Energy bounds for the spin-1 Ising–Heisenberg chain with nickel-mean bonds

An infinite chain has spins Sₙ of length 1 (ħ = 1). A bond of type A adds 0.5 SᶻₙSᶻₙ₊₁ to H, and one of type B adds Sₙ·Sₙ₊₁. Each site adds 0.5 (Sᶻₙ)². The letters are those of the infinite word that A → ABBB, B → A generates. Bound the ground-state energy per site, e.

Bounds are rounded outwards (lower ones down, upper ones up). Gaps come from the printed bounds.

The word begins ABBBAAAABBBABBBABBBABBBA. The letter counts transform by [[1, 1], [3, 0]], with leading eigenvalue (1 + √13)/2, so A and B have frequencies (−1 + √13)/6 and (7 − √13)/6. Counting longer words in the substituted ones gives theirs likewise. Share each term equally among the windows of three spins that hold it. H is the sum of the windows' operators, so e is at least the mean of their lowest levels.

bonds | frequency | operator | lowest level
AA | (−5 + 2√13)/9 | 0.25 Sᶻ₁Sᶻ₂ + 0.25 Sᶻ₂Sᶻ₃ + (1/6) (Sᶻ₁)² + (1/6) (Sᶻ₂)² + (1/6) (Sᶻ₃)² | 0
AB | (7 − √13)/18 | 0.25 Sᶻ₁Sᶻ₂ + 0.5 S₂·S₃ + (1/6) (Sᶻ₁)² + (1/6) (Sᶻ₂)² + (1/6) (Sᶻ₃)² | −(1 + √73)/12 ≈ −0.7953
BA | (7 − √13)/18 | 0.5 S₁·S₂ + 0.25 Sᶻ₂Sᶻ₃ + (1/6) (Sᶻ₁)² + (1/6) (Sᶻ₂)² + (1/6) (Sᶻ₃)² | −(1 + √73)/12 ≈ −0.7953
BB | (7 − √13)/9 | 0.5 S₁·S₂ + 0.5 S₂·S₃ + (1/6) (Sᶻ₁)² + (1/6) (Sᶻ₂)² + (1/6) (Sᶻ₃)² | −1.2678

So e ≥ −0.7782.

From above, cut the chain into blocks in symmetrized ground states, so that cut bonds average to zero. For example, open blocks have ground energies 0.000 for A, −1.414 for B, 0.000 for AAA, −1.414 for AAB, −2.323 for ABB, −2.851 for BAB and −3.485 for BBB. Optimized cuts give e ≤ −0.533 for blocks of up to 2 spins, −0.6571 for 4, −0.6571 for 6, −0.6587 for 8 and −0.6587 for 10. With up to six, the main blocks are BBB (75% of the spins) and a lone spin (25%). After 8 substitutions A and B become blocks of 1159 and 508 spins that tile the chain with the frequencies of A and B. On them, matrix-product states of bond dimension 16 have energies of at most −758.98 and −338.15, so the mean energy over the mean length gives e ≤ −0.6587.

In the optimized lower bounds below, each window may pass to the next any operator on their common spins, which can beat the shares printed above. A gap is the distance to −0.6587, as a fraction of that bound's depth below the infinite-temperature energy of 1/3.

spins | words | equal shares | gap | optimized | gap | time
3 | 4 | −0.7782 | 12% | −0.734 | 7.6% | 0.4 s
4 | 7 | −0.743 | 8.5% | −0.676 | 1.7% | 1 s
5 | 9 | −0.723 | 6.5% | −0.6616 | 0.29% | 22 s

Hence −0.6616 ≤ e ≤ −0.6587. The lower bound comes from the optimized windows of five spins in this table, by a separate certificate that is not printed.